The monomer–dimer gas on the diamond lattice with second neighbours

The infinite diamond lattice with second neighbours has sites A and B in each cell (r₁,r₂,r₃). The bonds are A–A(1,0,0), A–A(0,1,0), A–A(0,0,1), A–A(1,−1,0), A–A(1,0,−1), A–A(0,1,−1), A–B, A–B(−1,0,0), A–B(0,−1,0), A–B(0,0,−1), B–B(1,0,0), B–B(0,1,0), B–B(0,0,1), B–B(1,−1,0), B–B(1,0,−1), B–B(0,1,−1) and their translates, where a bare letter means cell 0. Dimers cover bonds, no two sharing a site, with activity z = 1. Bound the pressure p = lim (ln Z)/N per site.

Bounds are rounded outwards (lower ones down, upper ones up), and the gaps between them come from the printed numbers.

By Heilmann–Lieb the matching polynomial's roots are real, with squares x ≤ 4(16 − 1) = 60. So p is the mean of g(x) = ½ ln(1 + x), whose derivatives alternate in sign. By Godsil, ⟨xᵏ⟩ counts closed walks of length 2k on the tree of self-avoiding paths.

From any site, the paths of 1, 2, … steps number 16, 240, 3516, 50916, and the closed walks of 2, 4, … steps 16, 16² + 16×15 = 496, 16³ + 2×16×240 + 16×15² + 3516 = 18892, then 797128 and 35760976.
With 28 rings of 3 bonds per cell, the mean first departs from that on the tree of all non-reversing paths at k = 3: 18976 − 6×28/2 = 18892.

For k = 0, 1, …, the moments mₖ = ⟨xᵏ⟩ begin 1, 16, 496, 18892, 797128, 35760976, 1671157900. The means of (60 − x)xᵏ begin 44, 464, 10868, 336392, 12066704, 474500660.

A Gauss, Radau or Lobatto rule replaces the spectrum by a few weighted nodes with the same moments up to order K, fixing none, one or both ends of x's range as nodes. The others are the roots of a polynomial that is orthogonal under the weight which vanishes at those ends. The rule integrates a Hermite interpolant of g, whose remainder has one sign, so rules with a node at 0 give lower bounds and the others upper bounds.
K = 1: Lobatto gives (11/15) g(0) + (4/15) g(60), so p ≥ 0.548.
   Gauss gives g(16), so p ≤ 1.417.
K = 2: Radau gives (15/31) g(0) + (16/31) g(31), so p ≥ 0.894.
   Radau gives (121/136) g(116/11) + (15/136) g(60) ≈ 1.088 + 0.227, so p ≤ 1.315.
K = 3: Lobatto gives 0.4032 g(0) + 0.5416 g(2717/116) + 0.055244 g(60) ≈ 0 + 0.8653 + 0.1136, so p ≥ 0.978.
   Gauss, from the roots of 20x² − 913x + 4688, gives 0.7016 g(5.896) + 0.2984 g(39.75) ≈ 0.6774 + 0.5532, so p ≤ 1.231.
K = 4: Radau, from the roots of 1172x² − 70492x + 801413, gives 0.3180 g(0) + 0.49282 g(15.220) + 0.1892 g(44.93) ≈ 0 + 0.6866 + 0.3620, so p ≥ 1.048.
   Radau, from the roots of 5477x² − 203302x + 791093, gives 0.62009 g(4.4168) + 0.349245 g(32.7025) + 0.030668 g(60) ≈ 0.52382 + 0.61425 + 0.06304, so p ≤ 1.202.

Gaps are relative to the last row's midpoint, p ≈ 1.13.
K | p ≥ | p ≤ | gap/p
5 | 1.073 | 1.174 | 8.9%
6 | 1.096 | 1.162 | 5.8%
These rules and 6 exact moments took 1 s. The Mayer series begins 8 − 124 + 9446/3 − 99641 ≈ −96608, with growing terms. At K = 6, knowing only x ≤ 120 gives p ≤ 1.169, and having no ceiling p ≤ 1.174, which multiply the gap by 1.1 and 1.2.

The covered share of the sites is ρ = ⟨zx/(1 + zx)⟩. Its derivatives in x alternate too, and the rules without the top node are Padé approximants. These are the first few.
ρ ≤ 16z/(1 + 16z) ≤ 0.9412
ρ ≥ 16z/(1 + 31z) = 0.5000
ρ ≤ (320z + 4688z²)/(20 + 913z + 4688z²) ≤ 0.8910
ρ ≥ (18752z + 546560z²)/(1172 + 70492z + 801413z²) ≥ 0.6474
ρ ≤ (1359216z + 59207440z² + 287003764z³)/(84951 + 6333946z + 113984168z² + 287003764z³) ≤ 0.8532
K = 6 gives 0.71 ≤ ρ ≤ 0.85. The Bethe approximation, which ignores rings, gives p ≈ 1.1310, and that is not excluded by the bounds. As z → ∞, the upper rule for ½⟨ln x⟩ puts the entropy of close-packed dimers at most 1.0696 per site, where the Brègman–Kahn–Lovász bound ln(16!)/32 is 0.9585.